Eight bosons on Haldane's sphere at 2l = 14 with softened Coulomb repulsion

N = 8 bosons share the 15 orbitals of one Landau level on a sphere, a finite shell with l = 7. That is the value 2l = 2 N − 2 of Laughlin's ν = 1/2 state. With n_m the number of pairs of angular momentum 2l − m (m even), and Haldane's pseudopotentials V_m as coefficients,
H = 0.2907 n₀ + 0.2395 n₂ + 0.2107 n₄ + 0.193 n₆ + 0.1817 n₈ + 0.1745 n₁₀ + 0.1703 n₁₂ + 0.1686 n₁₄.
These are the rounded values for 1/√(r² + 9) (in units of e²/εℓ) in the n = 0 Landau level, with r the chord in magnetic lengths ℓ and radius √7. There is no neutralizing background. Bound the ground-state energy E.

Bounds are rounded outwards (lower ones down, upper ones up), and the certificate's constant down. Gaps come from the printed numbers.

The 8 numbers n_m ≥ 0 sum to 28. Spread evenly over the pair states they give 6.3178, the mean energy of all 319,770 states. The occupations 200000040000002 of the L_z orbitals give E ≤ 6.0335. An unrestricted condensate (0.2 s) gives E ≤ 6.1656. The best vector in 8,512 occupation states (0.2 s) gives E ≤ 5.8284. Gaps to the best upper bound are given as shares of the 0.4894 gained below that mean.

Minimizing ⟨H⟩ over mean n_m, under conditions that every state obeys, bounds E from below. The rank-k density multipole has the square G_k = 8 + 2 Σ R_k(m) n_m ≥ 0, where the 6j symbol in R_k(m) = 15(−1)^m{7 7 14−m; 7 7 k} makes it a polynomial in x = (14 − m)(15 − m)/112 − 1: R₁ = x, R₂ = (336 x² + 3 x − 112)/221.
With G₁ alone, the minimum 5.7170 has n₄ = 336/19 and n₆ = 196/19, where R₁ ≈ −0.018, −0.357 and G₁ = 0. Dually, with rounded multipliers, every V_m ≥ 0.2116 + 0.0522 R₁, and Σ R_k n_m ≥ −4, so E ≥ 28·0.2116 − 4·0.0522 ≥ 5.7160.
With G₁ and G₂ alone, the minimum 5.8115 has n₂ ≈ 5.54, n₄ ≈ 16.59 and n₁₄ ≈ 5.88, where R₂ ≈ −0.267, −0.507, 1.000 and G₁ = G₂ = 0. Dually, again with rounded multipliers, every V_m ≥ 0.2183 + 0.0626 R₁ + 0.0129 R₂, so E ≥ 28·0.2183 − 4·0.0755 ≥ 5.8104.
With G₁, …, G₃ alone, the minimum 5.8217 has n₂ ≈ 8.04, n₄ ≈ 11.04, n₈ ≈ 1.84 and n₁₀ ≈ 7.08, where R₃ ≈ −0.461, 0.004, 0.345, −0.137 and G₁ = G₂ = G₃ = 0.
Each row gives the bound, and the multipole that its minimum violates most, both from unrounded n_m.
conditions | E ≥ | gap | worst multipole | time
G_k, k ≤ 1 | 5.7170 | 23% | G₂ = −16 | <1 ms
G_k, k ≤ 2 | 5.8115 | 3.5% | G₃ = −8.7 | <1 ms
G_k, k ≤ 3 | 5.8217 | 1.4% | all ≥ 0 | <1 ms
Onsager's choice, subtracting the potential's own multipole expansion, gives 5.8158 (gap 2.6%).

A rounded certificate for the full linear program subtracts
0.03202 G₁ + 0.0077 G₂ + 0.00128 G₃
from H, leaving the constant −0.328000 and pair energies ≥ 0.219630. So E ≥ 28·0.219630 − 0.328000 ≥ 5.8216. The best trial state's excess of 0.0068 over that sits, by unrounded values, in G₂ (50%), G₃ (44%) and n₆ (3%), with the other 3% in smaller terms. The unrounded certificate, which isn't printed, proves the stronger 5.8217.

In all, 5.8217 ≤ E ≤ 5.8284, with the lower bound from the unrounded certificate.

The mean n_m at each optimum, and the structure factor from all the unrounded n_m (uncertified):
m | x | spread evenly | linear program | best trial
0 | 0.88 | 6.77 | 0 | 0.01
2 | 0.39 | 5.83 | 8.04 | 9.77
4 | −0.02 | 4.90 | 11.04 | 5.56
6 | −0.36 | 3.97 | 0 | 4.59
8 | −0.63 | 3.03 | 1.84 | 3.77
10 | −0.82 | 2.10 | 7.08 | 2.60
12 | −0.95 | 1.17 | 0 | 1.42
14 | −1.00 | 0.23 | 0 | 0.28
G_k/8 for k = 1, …, 12, linear program: 0, 0, 0, 1.18, 2.37, 0.21, 1.53, 2.09, 1.80, 2.33, 0.90, 0.95.
Best trial: 0.00, 0.05, 0.29, 0.83, 1.43, 1.71, 1.73, 1.66, 1.57, 1.51, 1.50, 1.52.

Adding ⟨H⟩ ≤ 5.8284 and extremizing each quantity proves that every ground state has ⟨n₀⟩ ≤ 1.68, 1.09 ≤ ⟨n₂⟩ ≤ 11.06, ⟨G₇⟩ ≤ 24.06 and G₁ ≤ 0.209. As L(L + 1) = 56 G₁, its angular momentum is L ≤ 2, out of a possible 56.